Weighted clusters for the SU(4) Heisenberg model on a bond-depleted body-centred cubic lattice, J = (1, 0.5)

SU(4) spins, each with four colours, sit on an infinite body-centred cubic lattice with 1/4 of its bonds removed. Its 3D cell has two sites (A, B), and B(0,0,1) is B shifted by (0,0,1) cells. Each cell's six bonds form two symmetry classes:
class 1, J₁ = 1: A–B, A–B(0,0,1), A–B(−1,−1,0), A–B(−1,−1,1) (making sheets)
class 2, J₂ = 0.5: A–A(1,0,0), A–A(0,1,0) (making sheets)
H = Σ J Pᵢⱼ counts each bond once. Pᵢⱼ swaps two sites' colours. Bound the ground-state energy per site, e.

Bounds are rounded outwards (lower ones down, upper ones up), and a tiny safety margin can shift even round values. Unless stated otherwise, gaps and percentages come from the printed numbers.

Let p₁, p₂ be the means of ⟨P⟩ over each class. Then e = 2p₁ + 0.5 p₂. The contents of Young diagrams with at most four rows show 4p₁ ≥ −3 on a four-arm star (A, B, B(0,0,1), B(−1,−1,0), B(−1,−1,1)) and 4p₁ + 4p₂ ≥ −3 on an eight-arm star. Multiplying by 0.375 and 0.125 and summing gives e ≥ −1.5000.

Any state bounds e from above. These repeat a unit along the given cell vectors, perhaps with commuting or disjoint gates on top, so that interval arithmetic can evaluate them on the infinite lattice.
optimized unit | repeated by | e ≤
four unentangled spins | (1,1,0) (1,−1,0) (0,0,1) | 10⁻⁶
one 8-site cluster | (2,1,0) (1,0,1) (0,2,0) | −0.6799
one 8-site cluster joined by four 2-site gates | (2,1,0) (1,0,1) (0,2,0) | −0.7230

For Anderson's cluster bound, spread one cell's total couplings, 4 for p₁ and 1 for p₂, over the matching terms in a cluster, to make an operator W. Averaged over its symmetry copies, ⟨W⟩ = 2e in the ground state, so e ≥ λ/2 for its lowest eigenvalue λ. The weights can be tuned, and other terms added with weights that cancel over equivalent places, since neither changes that average. These are four of 28 clusters tried with tuned weights, each the best trade-off of bound and simplicity in its size range, except III, picked as a weaker contrast:
I, a class-1 square with two of its 14 neighbours: A, B, A(1,1,0), B(0,0,1), A(1,0,0), A(0,1,0)
II, a class-1 bond with six of its ten neighbours: A, B, A(1,1,0), B(0,0,1), B(−1,−1,0), A(0,0,−1), A(1,0,0), A(0,1,0)
III, a class-2 square with four of its 22 neighbours: A, A(1,0,0), A(1,1,0), A(0,1,0), B(1,1,0), B(−1,−1,0), B(1,1,1), B(−1,−1,1)
IV, a class-1 bond with seven of its ten neighbours and one further site: A, B, A(1,1,0), B(0,0,1), B(−1,−1,0), A(0,0,−1), A(1,0,0), A(0,1,0), B(−1,−1,1), A(−1,−1,0)

The table has certified lower bounds on e, with the number of free weights in brackets. The gap is from a row's best bound to the best trial state's energy, relative to 1.3480, that state's depth below the infinite-temperature energy 0.625.
cluster | sites | bonds by class | equal weights | tuned weights | added pair terms | added three-site terms | gap | seconds
I | 6 | 4+4 | −1.9014 | none free | none free | none free | 87% | 0.1
II | 8 | 7+4 | −1.6261 | −1.4581 (7) | −1.4520 (8) | −1.4455 (17) | 54% | 1
III | 8 | 4+4 | −2.2501 | none free | none free | none free | 113% | 0.1
IV | 10 | 10+4 | −1.4416 | −1.2734 (10) | −1.2688 (21) | not run | 40% | 6
On IV, tuned weights close 23% of the gap from −1.4416 and added pair terms 0.64%. The 6 sites of I beat the 8 of III by 0.3487.

Number the sites of IV from 1 to 10. Each row's terms share its weight evenly.
for | terms | equal weight | mean in a ground state of that W | tuned weight
p₁ | 1–2 | 0.4 | −0.497 | 0.879
p₁ | 1–4 | 0.4 | −0.235 | 0.64
p₁ | 1–5 | 0.4 | −0.728 | 0.811
p₁ | 1–9 | 0.4 | −0.568 | 0.557
p₁ | 2–3 | 0.4 | −0.331 | 0.271
p₁ | 2–6 | 0.4 | −0.883 | 0.199
p₁ | 3–4 | 0.4 | −0.787 | 0.179
p₁ | 5–6 | 0.4 | −0.678 | 0.184
p₁ | 5–10 | 0.4 | −0.638 | 0.175
p₁ | 9–10 | 0.4 | −0.890 | 0.105
p₂ | 1–7, 1–8 | 0.5 | 0.013 | 0.844
p₂ | 3–7, 3–8 | 0.5 | −0.792 | 0.156
Equal weights let p₁ be −0.890 on 9–10 but −0.235 on the equivalent 1–4. Tuning gives these two terms the weights 0.11 and 0.64, and both means become −0.583 in a mixture of the tuned W's lowest states. For the Young diagrams [4,2,2,2], [3,3,2,2], [4,3,2,1], [3,3,3,1], [5,2,2,1], W's lowest levels are −2.5468, −2.5467, −2.5465, −2.5361, −2.5162, and no other sector goes below the least of them. With these rounded weights, interval Cholesky factorization proves W ≥ −2.5468, so e ≥ −1.2734.

That optimum still tells apart operators that the lattice makes equivalent. Added terms equalize the sets (a), (b) and (c) in turn, each the best of up to four tried, using five of the eleven further free weights.
set | added terms | mean just before its turn | weight
(a) | P on 2–7, 2–8 | 0.333 | 0.023
(a) | P on 4–7, 4–8 | 0.044 | −0.023
(b) | P on 2–10 | 0.227 | −0.033
(b) | P on 3–5 | 0.283 | 0.003
(b) | P on 3–9 | 0.357 | 0.027
(b) | P on 4–10 | 0.324 | 0.003
(c) | P on 1–3 | 0.325 | 0.038
(c) | P on 1–10 | 0.251 | −0.038
The twelve earlier weights are now 0.823, 0.675, 0.82, 0.56, 0.221, 0.22, 0.181, 0.203, 0.191, 0.106, 0.856, 0.144. With this rounding, W ≥ −2.5415, so e ≥ −1.2708, a gain of 0.0026. With unrounded weights, the three steps bring 54%, 21% and 25% of the gain. The table's −1.2688 comes from a separate certificate, with all 21 free weights tuned to seven decimals.

The best lower bound is the table's entry for IV with added pair terms, whose certificate isn't printed. So −1.2688 ≤ e ≤ −0.7230, which is 0.7230 to 1.2688 below the unentangled state's 0.
uncertified mean | optimum of cluster IV | best trial state | difference × coefficient in e
p₁ | −0.5826 | −0.4080 | 0.3492
p₂ | −0.2072 | 0.1858 | 0.1965
The last column adds up to 0.5457, which differs from cluster IV's gap of 0.5458 owing to rounding.

Retuning cluster II, without added terms, at other values of J₂ gives these bounds, beside its uncertified means:
J₂ | e ≥ | p₁ | p₂
−0.1 | −1.4964 | −0.73 | 0.34
0.1 | −1.4480 | −0.73 | 0.12
0.3 | −1.4438 | −0.72 | −0.03
0.7 | −1.5054 | −0.65 | −0.29
0.9 | −1.5666 | −0.64 | −0.32
1.3 | −1.7069 | −0.61 | −0.38